28 free fermions in an undecomino

A · B · ·
C D E F G
H · I J K

A to K are unit squares. Spinless fermions fill the lowest 28 levels λₙ of the continuum −∇² in their union, which has hard walls. Bound each level and the total energy. How evenly do they spread?

Bounds are rounded outwards (lower ones down, upper ones up). Gaps and percentages come from the printed bounds.

With area 11, the Li–Yau bound on the sum is 2π×28²/11 ≥ 447.8. Cutting the region into rectangles, and freeing each side that isn't entirely wall, lowers every level. A rectangle's levels are π² times the sum of (half-waves/length)² along x and y:

piece | size | hard on | levels/π²
A, B | 1×1 | left, right, top | 1 + (1/2)² = 5/4; 1 + (3/2)² = 13/4; too high: 2² + (1/2)² = 17/4
C | 1×1 | left | (1/2)² + 0 = 1/4; (1/2)² + 1 = 5/4; (3/2)² + 0 = 9/4; (3/2)² + 1 = 13/4; too high: (1/2)² + 2² = 17/4
D | 1×1 | bottom, top | 0 + 1 = 1; 1 + 1 = 2; too high: 0 + 2² = 4
EFGIJK | 3×2 | right, bottom | (1/6)² + (1/4)² = 13/144; (1/2)² + (1/4)² = 5/16; (1/6)² + (3/4)² = 85/144; (5/6)² + (1/4)² = 109/144; (1/2)² + (3/4)² = 13/16; (5/6)² + (3/4)² = 181/144; (7/6)² + (1/4)² = 205/144; (1/6)² + (5/4)² = 229/144; (1/2)² + (5/4)² = 29/16; (7/6)² + (3/4)² = 277/144; (5/6)² + (5/4)² = 325/144; (3/2)² + (1/4)² = 37/16; (3/2)² + (3/4)² = 45/16; (7/6)² + (5/4)² = 421/144; (1/6)² + (7/4)² = 445/144; (1/2)² + (7/4)² = 53/16; too high: (11/6)² + (1/4)² = 493/144
H | 1×1 | left, right, bottom | 1 + (1/2)² = 5/4; 1 + (3/2)² = 13/4; too high: 2² + (1/2)² = 17/4

Hard partitions raise every level:

piece | size | levels/π²
ACH | 1×3 | 1 + (1/3)² = 10/9; 1 + (2/3)² = 13/9; 1 + 1 = 2; 1 + (4/3)² = 25/9; 1 + (5/3)² = 34/9; 2² + (1/3)² = 37/9; 2² + (2/3)² = 40/9; 1 + 2² = 5; 2² + 1 = 5; too high: 2² + (4/3)² = 52/9
B, D | 1×1 | 1 + 1 = 2; 1 + 2² = 5; 2² + 1 = 5; too high: 2² + 2² = 8
EFGIJK | 3×2 | (1/3)² + (1/2)² = 13/36; (2/3)² + (1/2)² = 25/36; (1/3)² + 1 = 10/9; 1 + (1/2)² = 5/4; (2/3)² + 1 = 13/9; 1 + 1 = 2; (4/3)² + (1/2)² = 73/36; (1/3)² + (3/2)² = 85/36; (2/3)² + (3/2)² = 97/36; (4/3)² + 1 = 25/9; (5/3)² + (1/2)² = 109/36; 1 + (3/2)² = 13/4; (5/3)² + 1 = 34/9; (4/3)² + (3/2)² = 145/36; (1/3)² + 2² = 37/9; 2² + (1/2)² = 17/4; (2/3)² + 2² = 40/9; 1 + 2² = 5; 2² + 1 = 5; too high: (5/3)² + (3/2)² = 181/36

Crouzeix–Raviart levels μₙ on triangles of diameter at most h give 1/λₙ ≤ 1/μₙ + (0.1893h)² (Liu). This proves λ₃₃ ≥ 48.4, which lets the Lehmann–Goerisch method turn 32 piecewise polynomial Ritz functions into lower bounds. Level by level, there are four lower bounds and two upper ones:

n | ≥ cut | ≥ enclosing 5×3 box | ≥ Liu | ≥ Lehmann | ≤ Ritz | ≤ partitioned
1 | 0.89 | 1.49 | 3.35 | 3.3660 | 3.3661 | 3.57
2 | 2.46 | 2.67 | 6.01 | 6.0598 | 6.0599 | 6.86
3 | 3.08 | 4.64 | 7.97 | 8.0635 | 8.0637 | 10.97
4 | 5.82 | 4.78 | 9.24 | 9.3141 | 9.3142 | 10.97
5 | 7.47 | 5.96 | 11.15 | 11.2210 | 11.2211 | 12.34
6 | 8.01 | 7.41 | 12.79 | 12.8788 | 12.8789 | 14.26
7 | 9.86 | 7.93 | 13.82 | 13.9165 | 13.9166 | 14.26
8 | 12.33 | 10.26 | 13.82 | 13.9296 | 13.9297 | 19.74
9 | 12.33 | 10.70 | 15.48 | 15.5894 | 15.5895 | 19.74
10 | 12.33 | 10.96 | 17.23 | 17.3803 | 17.3804 | 19.74
11 | 12.33 | 11.44 | 19.60 | 19.7392 | 19.7393 | 19.74
12 | 12.40 | 13.42 | 19.64 | 19.8175 | 19.8176 | 20.02
13 | 14.05 | 14.25 | 22.40 | 22.6600 | 22.6601 | 23.31
14 | 15.69 | 15.30 | 23.23 | 23.4857 | 23.4859 | 26.60
15 | 17.88 | 16.18 | 24.80 | 25.0905 | 25.0907 | 27.42
16 | 18.98 | 17.94 | 26.07 | 26.3968 | 26.3971 | 27.42
17 | 19.73 | 18.59 | 27.26 | 27.5634 | 27.5637 | 29.89
18 | 22.20 | 19.12 | 29.10 | 29.5275 | 29.5278 | 32.08
19 | 22.27 | 19.73 | 29.35 | 29.7177 | 29.7182 | 37.29
20 | 22.82 | 20.44 | 33.19 | 33.7286 | 33.7294 | 37.29
21 | 27.75 | 21.09 | 34.07 | 34.5496 | 34.5507 | 39.76
22 | 28.85 | 23.73 | 36.58 | 37.1517 | 37.1534 | 40.58
23 | 30.49 | 23.86 | 37.24 | 37.9884 | 37.9908 | 40.58
24 | 32.07 | 24.08 | 38.12 | 38.7874 | 38.7897 | 41.95
25 | 32.07 | 26.36 | 38.86 | 39.7533 | 39.7560 | 43.87
26 | 32.07 | 27.41 | 40.22 | 41.0043 | 41.0077 | 43.87
27 | 32.07 | 27.81 | 41.17 | 41.9625 | 41.9677 | 49.35
28 | 32.69 | 28.99 | 41.41 | 42.2047 | 42.2106 | 49.35

Below, bracketing sums the cut and partitioned columns, and the finer Liu row and the last row sum theirs. The other rows are separate runs. Rows with a polynomial degree use Lehmann–Goerisch and Ritz, on meshes that are plain or graded towards the re-entrant corners. Liu's totals are compared with the last upper bound.

method | size | total ≥ | total ≤ | gap/upper | time
bracketing | 6 and 4 pieces | 500 | 763 | 34% | –
Liu, h = 0.35 | 488 edges | 564.3 | – | 17% | 80 ms
Liu, h = 0.088 | 8288 edges | 673.1 | – | 1.4% | 1.2 s
degree 2 | 137 functions | no bound, as Ritz value 32 is 53.96 | 732.4 | – | 10 ms
degree 3 | 337 functions | no bound, as Ritz value 32 is 48.53 | 687.7 | – | 20 ms
degree 3, graded | 847 functions | 647 | 686 | 5.7% | 0.1 s
degree 5, graded | 3901 functions | 682.847 | 682.877 | 0.0044% | 0.5 s

A uniform gas would have 2.55 particles per unit area. The trial determinant has these densities, uncertified:

1.86    · 1.84    ·    ·
2.99 2.39 3.41 3.09 2.52
1.87    · 2.51 3.03 2.49